Finite-size gap criteria for a qutrit chain with a matrix-product ground state

On an infinite chain with the states |0⟩, |1⟩, |2⟩, Ω has amplitudes ⋯A(s₁)A(s₂)⋯, where
A(0) = [[0,1], [−2,0]]
A(1) = [[0,0], [2,0]]
A(2) = [[1,−1], [2,−2]]
In H = Σhᵢ, each h projects 2 adjacent sites on the kernel of their density matrix in Ω. Bound the bulk gap Δ.

All bounds are rounded outwards (lower ones down, upper ones up). The percentage width comes from the printed bounds, as does the factor after “at least”, which is rounded down.

The entries of A(s₁)A(s₂) give the 2-site states that occur in Ω:
(1,1): −2|00⟩ + 2|01⟩ + 2|02⟩ + 2|20⟩ − 2|21⟩ − |22⟩
(1,2): −2|02⟩ + |20⟩ + |22⟩
(2,1): −2|02⟩ + 2|12⟩ + 4|20⟩ − 4|21⟩ − 2|22⟩
(2,2): −2|00⟩ + 2|02⟩ + 2|10⟩ − 2|12⟩ + 2|20⟩ + 2|22⟩
They span 4 of 9 dimensions. Products of length 2 span all 2×2 matrices and 3 sites have exactly 4 zero-energy states. So on any longer stretch those differ only by their end indices, and Ω is the infinite chain's only one. The range of h is the orthogonal complement, spanned by these orthogonal vectors (squared norms in brackets):
φ₁ = |11⟩ (1)
φ₂ = |00⟩ + |01⟩ + |10⟩ (3); φ₃ = |00⟩ − |10⟩ − 2|12⟩ − |21⟩ (7); φ₄ = 3|00⟩ + 3|02⟩ − 3|10⟩ + 3|12⟩ + 2|20⟩ + 4|22⟩ (56); φ₅ = 3|00⟩ + |02⟩ − 3|10⟩ − 3|12⟩ + 10|20⟩ + 12|21⟩ − 8|22⟩ (336)

H² is H plus anticommutators, and only those of overlapping terms can be negative. Projectors obey {h₁,h₂} ≥ −c(h₁ + h₂), where c² is the largest eigenvalue x < 1 of h₁h₂. Its distinct blocks with such an x above 0:
On the 26 states connected to |000⟩ h₁ and h₂ have ranks 14 and 14; x = 0.5855
So c ≤ 0.766: H² ≥ (1 − 2c)H has coefficient −0.532 and fails.

Finite-size criteria. Let εₘ be the least nonzero level of m consecutive terms. Here ε₅ ≥ 0.0834, so for weights wⱼ the translates of (Σwⱼhⱼ)² sum to at least ε₅(Σwⱼ)²H/5, by Cauchy–Schwarz. That sum counts the products of terms n apart with weight qₙ = Σwⱼwⱼ₊ₙ. Compared with q₁H², it lacks only products of commuting terms, which are ≥ 0, and h² = h bounds its excess.
Knabe's flat weights: w = (1, 1, 1, 1, 1), q = (5, 4, 3, 2, 1), so 4H² + H ≥ (5²/5)·0.0834H, which is empty unless ε₅ > 1/5.
Gosset and Mozgunov's j(m + 1 − j): w = (5, 8, 9, 8, 5), q = (259, 224, 154, 80, 25), so 224H² + 35H ≥ (35²/5)·0.0834H, which is empty unless ε₅ > 1/7.

The transfer map E(X) = ΣA(s)XA(s)ᵀ is [[1,−1,−1,2], [2,−2,−4,2], [2,−4,−2,2], [12,−4,−4,4]] on X₁₁,X₁₂,X₂₁,X₂₂. From (x + 4)(x + 3)(x − 2)(x − 6) = 0 its top eigenvalue is λ = 6, with left eigenvector L = [[4,−1], [−1,2]] and right R = [[10,7], [7,32]]. The next in modulus is −4, so the correlation length is 2.47.

Upper bound. Superpose, with phases zˣ = e^(ikx), the states in which site x has B in place of A, where B(0) = e₁₂ − 4e₂₁ − 4e₂₂, B(1) = 3e₂₁ + 2e₂₂, B(2) = 0 in matrix units eᵢⱼ. A term of H feels only the copies with B under it, and each φ contributes:
φ | N = ⟨φ|BA + zAB⟩ | tr(N†LNR)/‖φ‖²
φ₁ | 4e₂₁ | 320
φ₂ | −ze₁₁ − 2ze₁₂ − 4e₂₁ − e₂₂ | 1160/3 − (334/3) cos k
φ₃ | (−2−z)e₁₁ − 2ze₁₂ + (−2+6z)e₂₁ + 7e₂₂ | 4772/7 + (2218/7) cos k
φ₄ | −4ze₁₁ + (−6−2z)e₁₂ + (21+16z)e₂₁ + (−6+8z)e₂₂ | 3658/7 + (4827/14) cos k
φ₅ | (−4−8z)e₁₁ + (−2+14z)e₁₂ + (3+8z)e₂₁ + (12+40z)e₂₂ | 4871/14 + (15077/84) cos k
The sum 94873/42 + (61303/84) cos k, over λ²tr(LR) = 3240, is the energy per site: 0.4719 at k = π. Less their component 373/270 along Ω, copies 0,1,2,3 sites apart overlap by 3.34, −1.38, 1.57, −0.971, and the Fourier sum of all overlaps is the squared norm per site, 15.83. So Δ ≤ 0.0299. The single mode Σₓe^(ikx)(Oₓ − ⟨O⟩)Ω with O = |2⟩⟨2| and k = π gives 0.138. Optimizing B on 1, 2, 3, 4, 5 sites (8, 24, 72, 216, 648 parameters, 1 s) gives Δ ≤ 0.0283, 0.02788, 0.02784, 0.02783, 0.02783 at k = π.

The lower bounds from each length follow, but no length makes a finite-size criterion positive. A semidefinite program also finds a γ for which H² − γH splits into positive m-term pieces and positive distant products, so Δ ≥ γ.
m | largest matrix | εₘ ≥ | unknowns in the program | γ | seconds
2 | 26 | 0.2348 | 11 | fails (≈ −0.24) | 0.02
3 | 80 | 0.1436 | 254 | 0.0247 | 0.1
4 | 242 | 0.1178 | 2927 | 0.02689 | 7
5 | 728 | 0.0834 | – | not run | 0.4

So 0.02689 ≤ Δ ≤ 0.02783, a width of 3.4% of the upper bound. The level ε₅ exceeds Δ by a factor of at least 2.9.

Multiplying A(0) by t and rebuilding h gives these brackets, from γ on 3 terms and B on 4 sites:
t | correlation length | Δ
1/3 | 1.83 | 0.0318 to 0.0355
1/2 | 1.83 | 0.0396 to 0.0436
1 | 2.47 | 0.0247 to 0.0279
2 | 5.39 | 0 to 0.00644
3 | 10.0 | 0 to 0.00191